Temple's inequality for a hindered plane rotor

(a) A plane rotor has H = −d²/dθ² + V with V = (1/4) cos θ, on 2π-periodic functions and in units of its rotational constant. E₀ is its lowest energy. Enclose E₀ from the mean and variance of H in simple states, with a proved bound on the next level.
(b) As in (a), with V = (1/2) cos θ.
(c) As in (a), with V = cos θ.

Bounds are rounded outwards (lower ones down, upper ones up), and energy variances are rounded up. Gaps and percentages come from the rounded numbers as printed.

(a) The ground state has no node, so work among states even in θ. With c = cos θ ∈ [−1, 1], V = c/4.

Let E₁ be the next level in this sector. Without V, level n is n². Since
  V + 1/4 = c/4 + 1/4 = (1/4)(c + 1) ≥ 0
min–max gives E₁ ≥ 1 − 1/4 = 3/4.

If E₁ ≥ ρ, then (H − E₀)(H − ρ) ≥ 0, so a state of mean energy η < ρ and variance σ² gives Temple's bounds η − σ²/(ρ − η) ≤ E₀ ≤ η. Take ρ = 3/4.

For ψ = 1 − c/4, Hψ = −c²/16. Averaging over the normalized measure, ⟨cⁿ⁺²⟩/⟨cⁿ⟩ = (n + 1)/(n + 2) and odd moments vanish, so ⟨c²⟩ = 1/2 and ⟨c⁴⟩ = 3/8. Then
  ‖ψ‖² = ⟨c²/16 − c/2 + 1⟩ = 1/32 + 1 = 33/32
  (ψ, Hψ) = ⟨c³/64 − c²/16⟩ = −1/32
  ‖Hψ‖² = ⟨c⁴/256⟩ = 3/2048
so η = (−1/32)/(33/32) = −1/33 and σ² = (3/2048)/(33/32) − (1/33)² = 35/69696. Thus E₀ ≥ −1/33 − (35/69696)/(3/4 + 1/33) = −51/1648 > −0.030947.

For ψ = 1 − c/4 + c²/48, Hψ = c³/192 + c²/48 − 1/24. With ⟨c⁶⟩ = 5/16 as well,
  ‖ψ‖² = ⟨c⁴/2304 − c³/96 + 5c²/48 − c/2 + 1⟩ = 1/6144 + 5/96 + 1 = 2155/2048
  (ψ, Hψ) = ⟨c⁵/9216 − c⁴/1152 + 23c²/1152 + c/96 − 1/24⟩ = −1/3072 + 23/2304 − 1/24 = −295/9216
  ‖Hψ‖² = ⟨c⁶/36864 + c⁵/4608 + c⁴/2304 − c³/2304 − c²/576 + 1/576⟩ = 5/589824 + 1/6144 − 1/1152 + 1/576 = 613/589824
so η = (−295/9216)/(2155/2048) = −118/3879 and σ² = (613/589824)/(2155/2048) − (118/3879)² < 0.0000624. Thus E₀ ≥ −118/3879 − 0.0000624/(3/4 + 118/3879) > −0.030501.

So −0.030501 ≤ E₀ ≤ −0.030420, a gap of 0.037% of the zero-point energy (0.220). Numerically (uncertified) E₀ ≈ −0.0304414. On the same scale the lower bounds −0.030947 and −0.030501 miss it by 0.23% and 0.027%, and the upper bounds −0.030303 and −0.030420 by 0.063% and 0.0097%. By Eckart's inequality the last state has a squared overlap of at least (ρ − η)/(ρ − E₀) ≥ (12109/15516)/(3/4 + 0.030501) ≥ 0.99989 with the true one.

(b) With c = cos θ ∈ [−1, 1], V = c/2.

Without V, level n is n². Since
  V + 1/2 = c/2 + 1/2 = (1/2)(c + 1) ≥ 0
min–max gives E₁ ≥ 1 − 1/2 = 1/2.

Take ρ = 1/2.

For ψ = 1 − c/2, Hψ = −c²/4. Averaging over the normalized measure, ⟨cⁿ⁺²⟩/⟨cⁿ⟩ = (n + 1)/(n + 2) and odd moments vanish, so ⟨c²⟩ = 1/2 and ⟨c⁴⟩ = 3/8. Then
  ‖ψ‖² = ⟨c²/4 − c + 1⟩ = 1/8 + 1 = 9/8
  (ψ, Hψ) = ⟨c³/8 − c²/4⟩ = −1/8
  ‖Hψ‖² = ⟨c⁴/16⟩ = 3/128
so η = (−1/8)/(9/8) = −1/9 and σ² = (3/128)/(9/8) − (1/9)² = 11/1296. Thus E₀ ≥ −1/9 − (11/1296)/(1/2 + 1/9) = −1/8 = −0.125.

For ψ = 1 − 7c/15 + c²/20, Hψ = c³/40 − c²/30 + c/30 − 1/10. With ⟨c⁶⟩ = 5/16 as well,
  ‖ψ‖² = ⟨c⁴/400 − 7c³/150 + 143c²/450 − 14c/15 + 1⟩ = 3/3200 + 143/900 + 1 = 33403/28800
  (ψ, Hψ) = ⟨c⁵/800 − c⁴/75 + 19c³/450 − 97c²/1800 + 2c/25 − 1/10⟩ = −1/200 − 97/3600 − 1/10 = −19/144
  ‖Hψ‖² = ⟨c⁶/1600 − c⁵/600 + c⁴/360 − 13c³/1800 + 7c²/900 − c/150 + 1/100⟩ = 1/5120 + 1/960 + 7/1800 + 1/100 = 697/46080
so η = (−19/144)/(33403/28800) = −3800/33403 and σ² = (697/46080)/(33403/28800) − (3800/33403)² < 0.0000997. Thus E₀ ≥ −3800/33403 − 0.0000997/(1/2 + 3800/33403) > −0.113925.

So −0.113925 ≤ E₀ ≤ −0.113762, a gap of 0.042% of the zero-point energy (0.386). Numerically (uncertified) E₀ ≈ −0.1137847. On the same scale the lower bounds −0.125000 and −0.113925 miss it by 2.9% and 0.036%, and the upper bounds −0.111111 and −0.113762 by 0.69% and 0.0059%. By Eckart's inequality the last state has a squared overlap of at least (ρ − η)/(ρ − E₀) ≥ (41003/66806)/(1/2 + 0.113925) ≥ 0.99973 with the true one.

(c) With c = cos θ ∈ [−1, 1], V = c.

Without V, level n is n². Since
  V + 1 = c + 1 ≥ 0
min–max gives E₁ ≥ 1 − 1 = 0.

Take ρ = 0.

For ψ = 1 − 2c/3, Hψ = c/3 − 2c²/3. Averaging over the normalized measure, ⟨cⁿ⁺²⟩/⟨cⁿ⟩ = (n + 1)/(n + 2) and odd moments vanish, so ⟨c²⟩ = 1/2 and ⟨c⁴⟩ = 3/8. Then
  ‖ψ‖² = ⟨4c²/9 − 4c/3 + 1⟩ = 2/9 + 1 = 11/9
  (ψ, Hψ) = ⟨4c³/9 − 8c²/9 + c/3⟩ = −4/9
  ‖Hψ‖² = ⟨4c⁴/9 − 4c³/9 + c²/9⟩ = 1/6 + 1/18 = 2/9
so η = (−4/9)/(11/9) = −4/11 and σ² = (2/9)/(11/9) − (4/11)² = 6/121. Thus E₀ ≥ −4/11 − (6/121)/(4/11) = −1/2 = −0.5.

For ψ = 1 − 17c/20 + c²/5, Hψ = c³/5 − c²/20 + 3c/20 − 2/5. With ⟨c⁶⟩ = 5/16 as well,
  ‖ψ‖² = ⟨c⁴/25 − 17c³/50 + 449c²/400 − 17c/10 + 1⟩ = 3/200 + 449/800 + 1 = 1261/800
  (ψ, Hψ) = ⟨c⁵/25 − 9c⁴/50 + 109c³/400 − 103c²/400 + 49c/100 − 2/5⟩ = −27/400 − 103/800 − 2/5 = −477/800
  ‖Hψ‖² = ⟨c⁶/25 − c⁵/50 + c⁴/16 − 7c³/40 + c²/16 − 3c/25 + 4/25⟩ = 1/80 + 3/128 + 1/32 + 4/25 = 727/3200
so η = (−477/800)/(1261/800) = −477/1261 and σ² = (727/3200)/(1261/800) − (477/1261)² < 0.00105. Thus E₀ ≥ −477/1261 − 0.00105/(477/1261) > −0.38105.

So −0.38105 ≤ E₀ ≤ −0.37827, a gap of 0.45% of the zero-point energy (0.622). Numerically (uncertified) E₀ ≈ −0.378489. On the same scale the lower bounds −0.50000 and −0.38105 miss it by 20% and 0.41%, and the upper bounds −0.36363 and −0.37827 by 2.4% and 0.035%. By Eckart's inequality the last state has a squared overlap of at least (ρ − η)/(ρ − E₀) ≥ (477/1261)/(0.38105) ≥ 0.9927 with the true one.